An exciton in one subband of a thick well

The attraction v is the mean of 1/√(r² + z²) over a Gaussian separation z with standard deviation w = 1. In excitonic units the relative motion in the continuum plane has H = −½∇² + V, with V = −v. Enclose E, the second level with angular momentum m = 1.

Bounds are rounded outwards (lower ones down, upper ones up), and coefficients so as to lower each tangent and raise the parabola. Gaps and percentages come from the printed numbers.

On radial functions, with measure r dr, H = −½(d²/dr² + (1/r)d/dr) + 0.5/r² + V. Near 0, v ≈ 0.7979 ln(2.119/r), and far out v ≈ 1/r − 0.5/r³. Since V ≥ −1/r, the Coulomb level with one node, n = 5/2, gives E ≥ −1²/(2·2.5²) = −2/25. V is convex in 1/r, so it lies above its tangent at r = 6.4, −0.0035 − 0.9664/r. Hence E ≥ −0.0035 − 0.9664²/(2·2.5²) ≥ −0.0783. V is concave in r², so it lies below the parabola −0.0934 + 0.0001214r² that touches at r = 16. Its frequency is ω = √0.0002428, so E ≤ −0.0934 + 4ω ≤ −0.031.

Some values, each from the unrounded v:
r | r·v | V | tangent | parabola
0.3 | 0.479 | −1.60 | −3.22 | −0.0934
1 | 0.790 | −0.790 | −0.970 | −0.0933
3 | 0.954 | −0.318 | −0.326 | −0.0923
5 | 0.982 | −0.196 | −0.197 | −0.0904
8 | 0.992 | −0.124 | −0.124 | −0.0856
10 | 0.995 | −0.0995 | −0.100 | −0.0813
20 | 0.999 | −0.0499 | −0.0518 | −0.0448
30 | 0.999 | −0.0333 | −0.0357 | 0.0159
50 | 1.00 | −0.0200 | −0.0228 | 0.210

Temple's E ≥ ⟨H⟩ − variance/(ρ − ⟨H⟩) needs a floor ρ under all but two levels of m = 1. The tangent at r = 12, with n = 7/2, gives −0.00057 − 0.9899²/(2·3.5²) ≥ −0.04057. That is used as ρ.

Lehmann's and Ritz's bounds from r (1 + αr)exp(−αr), with a geometric sequence of α chosen afresh in each row. The moments (uncertified) are Ritz's, and the variance is that of the mixture with the highest Temple bound. Gaps are relative to the binding at the best upper bound.
functions | first α | ratio | ⟨r⟩ | ⟨v⟩ | variance | lower | upper | gap/binding | seconds, given the α
2 | 0.24 | 3 | 12.5 | 0.106 | 1.7e-4 | −0.0747 | −0.0685 | 0.087 | 0.01
3 | 0.33 | 2 | 10.1 | 0.135 | 2.4e-5 | −0.07210 | −0.07132 | 0.011 | 0.02
4 | 0.3 | 2 | 10.9 | 0.125 | 2.5e-5 | −0.07162 | −0.07088 | 0.010 | 0.02
6 | 0.08 | 2 | 10.1 | 0.134 | 2.0e-6 | −0.071418 | −0.071368 | 7.0e-4 | 0.02
9 | 0.3 | 1.3 | 10.1 | 0.134 | 3.5e-7 | −0.071389 | −0.071377 | 1.7e-4 | 0.03
13 | 0.3 | 1.3 | 10.1 | 0.134 | 1.1e-8 | −0.07137783 | −0.07137758 | 3.5e-6 | 0.04
18 | 0.2 | 1.3 | 10.1 | 0.134 | 4.8e-10 | −0.071377624 | −0.071377610 | 2.0e-7 | 0.05

So −0.071377624 ≤ E ≤ −0.071377610. Half of the variance comes from r < 3.2 with two functions, and from r < 20 with 18. Relative to the binding energy, the earlier lower bounds fall short of the best upper one by 12% (Coulomb) and 9.7% (tangent).

Some low levels:
m, level | tangent | parabola | lower | upper
0, 1 | −0.759 | −0.357 | −0.576103 | −0.576071
1, 1 | −0.1961 | −0.1187 | −0.181799 | −0.181793
0, 2 | −0.1961 | −0.0548 | −0.137516 | −0.137499
2, 1 | −0.0783 | −0.0548 | −0.076890 | −0.076888
1, 2 | −0.0783 | −0.031 | −0.071378 | −0.071377
0, 3 | −0.0783 | −0.01996 | −0.059574 | −0.059506
So 2p lies at least 0.0442 below 2s, with which 1/r makes it degenerate. The first two s levels' upper bounds give binding energies in the ratio 4.2, against 9 for 1/r.